Testing ten moments of three boson modes

The a are boson annihilation operators. Does any state have these means?
  (a) ⟨a₁a₃²⟩ = 0.1, ⟨a₁²a₃⟩ = 0.2, ⟨a₁†a₁⟩ = 0.88, ⟨a₃†a₁⟩ = −0.14, ⟨a₃†a₃⟩ = 0.18, ⟨a₁†a₁a₂⟩ = −0.12, ⟨a₂†a₁²a₃⟩ = 0.1, ⟨a₂†a₃†a₁⟩ = −0.38, ⟨a₁†a₂†a₁a₂⟩ = 0.04, ⟨a₁†a₃†a₁a₃⟩ = 0.24
  (b) ⟨a₁a₃²⟩ = 0.2, ⟨a₁²a₃⟩ = 0, ⟨a₁†a₁⟩ = 0.36, ⟨a₃†a₁⟩ = −0.18, ⟨a₃†a₃⟩ = 0.12, ⟨a₁†a₁a₂⟩ = −0.16, ⟨a₂†a₁²a₃⟩ = 0, ⟨a₂†a₃†a₁⟩ = 0.2, ⟨a₁†a₂†a₁a₂⟩ = 0.02, ⟨a₁†a₃†a₁a₃⟩ = 0.08
  (c) ⟨a₁a₃²⟩ = 0, ⟨a₁²a₃⟩ = 0, ⟨a₁†a₁⟩ = 0.7, ⟨a₃†a₁⟩ = −0.2, ⟨a₃†a₃⟩ = 0.3, ⟨a₁†a₁a₂⟩ = −0.3, ⟨a₂†a₁²a₃⟩ = 0, ⟨a₂†a₃†a₁⟩ = 0.2, ⟨a₁†a₂†a₁a₂⟩ = 0.45, ⟨a₁†a₃†a₁a₃⟩ = 0.05
  (d) ⟨a₁a₃²⟩ = −0.2, ⟨a₁²a₃⟩ = 0.2, ⟨a₁†a₁⟩ = 0.45, ⟨a₃†a₁⟩ = 0.1, ⟨a₃†a₃⟩ = 0.05, ⟨a₁†a₁a₂⟩ = −0.2, ⟨a₂†a₁²a₃⟩ = 0.1, ⟨a₂†a₃†a₁⟩ = 0, ⟨a₁†a₂†a₁a₂⟩ = 0.4, ⟨a₁†a₃†a₁a₃⟩ = 0.05

(a) For A = x₁·a₁ + x₂·a₃ + x₃·a₁†a₃† + x₄·a₂†a₁ with real x, every state has ⟨A†A⟩ = xᵀMx ≥ 0. Here Mᵢⱼ is the real part of ⟨Oᵢ†Oⱼ⟩, for the operators O in A. The given means are real, so the adjoint of each operator has the same mean:
  M₁₁ = ⟨a₁†a₁⟩; M₁₂ = ⟨a₃†a₁⟩; M₁₃ = ⟨a₁²a₃⟩; M₁₄ = ⟨a₁†a₁a₂⟩
  M₂₂ = ⟨a₃†a₃⟩; M₂₃ = ⟨a₁a₃²⟩; M₂₄ = ⟨a₂†a₃†a₁⟩
  M₃₃ = 1 + ⟨a₁†a₁⟩ + ⟨a₃†a₃⟩ + ⟨a₁†a₃†a₁a₃⟩; M₃₄ = ⟨a₂†a₁²a₃⟩
  M₄₄ = ⟨a₁†a₁⟩ + ⟨a₁†a₂†a₁a₂⟩
With the given numbers, M = [[0.88, −0.14, 0.2, −0.12], [−0.14, 0.18, 0.1, −0.38], [0.2, 0.1, 2.3, 0.1], [−0.12, −0.38, 0.1, 0.92]]. No principal 2 × 2 minor is negative. Completing squares,
  50xᵀMx = (1/9)(−7x₁ + 9x₂ + 5x₃ − 19x₄)² + (1/477)(−187x₁ + 140x₃ + 53x₄)² + (5/39962)(729x₁ + 754x₃)² − (76341/754)x₁².

The squared forms are independent, so a negative coefficient makes xᵀMx negative for some x, and no state has these means. For example, A = a₁ + 4a₃ + 2a₂†a₁ demands 8⟨a₃†a₁⟩ + 5⟨a₁†a₁⟩ + 16⟨a₃†a₃⟩ + 16⟨a₂†a₃†a₁⟩ + 4⟨a₁†a₁a₂⟩ + 4⟨a₁†a₂†a₁a₂⟩ ≥ 0, but 8·(−0.14) + 5·0.88 + 16·0.18 + 16·(−0.38) + 4·(−0.12) + 4·0.04 = −0.24.

(b) With the given numbers, M = [[0.36, −0.18, 0, −0.16], [−0.18, 0.12, 0.2, 0.2], [0, 0.2, 1.56, 0], [−0.16, 0.2, 0, 0.38]]. Completing squares,
  50xᵀMx = (2/39)(5x₂ + 39x₃)² + (1/18)(18x₁ − 9x₂ − 8x₄)² + (1/1326)(17x₂ + 468x₄)² − (22909/153)x₄².

No state has these means: A = a₁ + 3a₃ − a₂†a₁ demands 6⟨a₃†a₁⟩ + 2⟨a₁†a₁⟩ + 9⟨a₃†a₃⟩ − 6⟨a₂†a₃†a₁⟩ − 2⟨a₁†a₁a₂⟩ + ⟨a₁†a₂†a₁a₂⟩ ≥ 0, but 6·(−0.18) + 2·0.36 + 9·0.12 − 6·0.2 − 2·(−0.16) + 0.02 = −0.14.

(c) With the given numbers, M = [[0.7, −0.2, 0, −0.3], [−0.2, 0.3, 0, 0.2], [0, 0, 2.05, 0], [−0.3, 0.2, 0, 1.15]]. Completing squares,
  20xᵀMx = 41x₃² + (2/3)(−2x₁ + 3x₂ + 2x₄)² + (2/51)(17x₁ − 5x₄)² + (329/17)x₄².

No square has a negative coefficient, which proves nothing by itself. But the means are those of (−2a₁† + a₂† − a₃† + 3a₁†a₂† − a₁†a₃† − 2a₂†a₃†)|0⟩, of squared norm 20.

(d) With the given numbers, M = [[0.45, 0.1, 0.2, −0.2], [0.1, 0.05, −0.2, 0], [0.2, −0.2, 1.55, 0.1], [−0.2, 0, 0.1, 0.85]]. Completing squares,
  20xᵀMx = (2x₁ + x₂ − 4x₃)² + (1/5)(5x₁ + 12x₃ − 4x₄)² + (1/345)(58x₃ + 69x₄)² − (1625/69)x₃².

No state has these means: A = 2a₁ − 5a₃ − a₁†a₃† demands 1 − 20⟨a₃†a₁⟩ + 5⟨a₁†a₁⟩ + 26⟨a₃†a₃⟩ + 10⟨a₁a₃²⟩ − 4⟨a₁²a₃⟩ + ⟨a₁†a₃†a₁a₃⟩ ≥ 0, but 1 − 20·0.1 + 5·0.45 + 26·0.05 + 10·(−0.2) − 4·0.2 + 0.05 = −0.2.